Finite-size gap criteria for a 4-state chain with a matrix-product ground state

On an infinite chain with the states |0⟩, |1⟩, |2⟩, |3⟩, Ω has amplitudes ⋯A(s₁)A(s₂)⋯, where
A(0) = [[0,1], [−2,2]]
A(1) = [[0,1], [0,0]]
A(2) = [[3,0], [−1,0]]
A(3) = [[0,0], [1,2]]
In H = Σhᵢ, each h projects 2 adjacent sites on the kernel of their density matrix in Ω. Bound the bulk gap Δ.

All bounds are rounded outwards (lower ones down, upper ones up). The percentage width comes from the printed bounds, as does the percentage after “at least”, which is rounded down.

The entries of A(s₁)A(s₂) give the 2-site states that occur in Ω:
(1,1): −2|00⟩ − |02⟩ + |03⟩ − 2|10⟩ − |12⟩ + |13⟩ + 9|22⟩
(1,2): 2|00⟩ + 2|03⟩ + 2|10⟩ + 2|13⟩ + 3|20⟩ + 3|21⟩
(2,1): −4|00⟩ − 8|02⟩ + 2|03⟩ − 3|22⟩ − 4|30⟩ + |32⟩ + 2|33⟩
(2,2): 2|00⟩ − 2|01⟩ + 4|03⟩ − |20⟩ − |21⟩ + 5|30⟩ + |31⟩ + 4|33⟩
They span 4 of 16 dimensions. Products of length 1 span all 2×2 matrices and 2 sites have exactly 4 zero-energy states. So on any longer stretch those differ only by their end indices, and Ω is the infinite chain's only one. The range of h is the orthogonal complement, spanned by these vectors:
|11⟩
|23⟩
|20⟩ − |21⟩; |03⟩ − |13⟩ − |33⟩; |00⟩ − |01⟩ − |10⟩ − |30⟩ + |31⟩; |01⟩ + 2|31⟩; |01⟩ + |03⟩ + |10⟩ + |13⟩ − |20⟩ − |21⟩ − |33⟩; |00⟩ − |10⟩ − |30⟩ − |31⟩ − 2|32⟩ + |33⟩; |02⟩ − |12⟩ − |30⟩ + |31⟩ + 2|32⟩ + |33⟩; |00⟩ − |01⟩ − |02⟩ − |03⟩ − 2|12⟩ − 2|32⟩; |00⟩ + |01⟩ − |02⟩ − |10⟩ + |12⟩ + |30⟩ − |31⟩ + 2|32⟩ − |33⟩; |00⟩ − |01⟩ − |02⟩ − |03⟩ + 2|10⟩ + |12⟩ − 2|13⟩ + |22⟩ + |32⟩

H² is H plus anticommutators, and only those of overlapping terms can be negative. Projectors obey {h₁,h₂} ≥ −c(h₁ + h₂), where c² is the largest eigenvalue x < 1 of h₁h₂. Its distinct blocks with such an x above 0:
On the 63 states connected to |000⟩ h₁ and h₂ have ranks 47 and 47; x = 0.474
So c ≤ 0.689: H² ≥ (1 − 2c)H has coefficient −0.378 and fails.

Finite-size criteria. Let εₘ be the least nonzero level of m consecutive terms. Here ε₄ ≥ 0.2637, so for weights wⱼ the translates of (Σwⱼhⱼ)² sum to at least ε₄(Σwⱼ)²H/4, by Cauchy–Schwarz. That sum counts the products of terms n apart with weight qₙ = Σwⱼwⱼ₊ₙ. Compared with q₁H², it lacks only products of commuting terms, which are ≥ 0, and h² = h bounds its excess.
Knabe's flat weights: w = (1, 1, 1, 1), q = (4, 3, 2, 1), so 3H² + H ≥ (4²/4)·0.2637H, and Δ ≥ 0.0182.
Gosset and Mozgunov's j(m + 1 − j): w = (2, 3, 3, 2), q = (26, 21, 12, 4), so 21H² + 5H ≥ (10²/4)·0.2637H, and Δ ≥ 0.0758.

The transfer map E(X) = ΣA(s)XA(s)ᵀ is [[9,0,0,2], [−3,0,−2,2], [−3,−2,0,2], [6,−2,−2,8]] on X₁₁,X₁₂,X₂₁,X₂₂. From (x − 2)(x − 12)(x² − 3x − 2) = 0 its top eigenvalue is λ = 12, with left eigenvector L = [[16,−1], [−1,7]] and right R = diag(2, 3). The next in modulus is 3.56, so the correlation length is 0.823.

One site has density matrix [[88,21,20,25], [21,24,0,−3], [20,0,157,−10], [25,−3,−10,49]]/318. A single mode Σₓe^(ikx)(Oₓ − ⟨O⟩)Ω is orthogonal to Ω, so Δ is at most its energy f/S, where f and S are the Fourier sums over all x of ⟨O₀†HOₓ⟩ and of the connected Cₓ = ⟨O₀†Oₓ⟩. Cₓ and S come from unrounded values. The 9 best distinct bounds from the |s⟩⟨t|, with k the best multiple of π/2 or π/3 for each O:
O | ⟨O⟩ | C₀, C₁, C₂ | f | k | S | Δ ≤
|0⟩⟨0| | 44/159 | 0.200, −55/33708, 0.000377 | 0.2144 − 0.03538 cos k | 0 | 0.1979 | 0.905
|0⟩⟨1| | 7/106 | 0.0711, −47/16854, −0.00364 | 0.08979 − 0.01509 cos k | π/3 | 0.07406 | 1.12
|0⟩⟨2| | 10/159 | 0.490, −0.00396, 0.00792 | 0.607 + 0.00123 cos k | π | 0.511 | 1.19
|0⟩⟨3| | 25/318 | 0.148, 0.0313, 0.00718 | 0.1769 + 0.007172 cos k | 0 | 0.2297 | 0.802
|2⟩⟨0| | 10/159 | 0.273, −0.00396, 0.00792 | 0.3279 − 0.004427 cos k | π | 0.2945 | 1.13
|2⟩⟨1| | 0 | 4/53, 0, 0 | 0.06895 − 0.002529 cos k | 0 | 4/53 | 0.881
|2⟩⟨2| | 157/318 | 0.250, 0.127, 0.0408 | 0.152 + 0.0526 cos k | 0 | 0.619 | 0.331
|3⟩⟨0| | 25/318 | 0.271, 0.0313, 0.00718 | 0.389 − 0.00919 cos k | 0 | 0.352 | 1.08
|3⟩⟨3| | 49/318 | 0.130, 0.0276, 0.0212 | 0.1413 + 0.008729 cos k | 0 | 0.2442 | 0.615
Optimizing a plane wave of one tensor B that replaces the A's on 1, 2, 3, 4 sites (12, 48, 192, 768 parameters, 3 s) gives Δ ≤ 0.2256, 0.2221, 0.2218, 0.2217 at k = 0.

The lower bounds from each length follow. A semidefinite program also finds a γ for which H² − γH splits into positive m-term pieces and positive distant products, so Δ ≥ γ.
m | largest matrix | εₘ ≥ | Knabe | Gosset–Mozgunov | unknowns in the program | γ | seconds
2 | 63 | 0.3112 | none | none | 57 | 0.105 | 0.07
3 | 255 | 0.2783 | none | none | 1771 | 0.2165 | 5
4 | 1023 | 0.2637 | 0.0182 | 0.0758 | – | not run | 1

So 0.2165 ≤ Δ ≤ 0.2217, a width of 2.3% of the upper bound. The level ε₄ exceeds Δ by at least 18%.

Multiplying A(3) by t and rebuilding h gives these brackets, from γ on 3 terms and B on 3 sites:
t | correlation length | Δ
1/3 | 0.854 | 0.178 to 0.186
1/2 | 0.773 | 0.209 to 0.217
1 | 0.823 | 0.216 to 0.222
2 | 0.996 | 0.203 to 0.307
3 | 0.634 | 0.296 to 0.400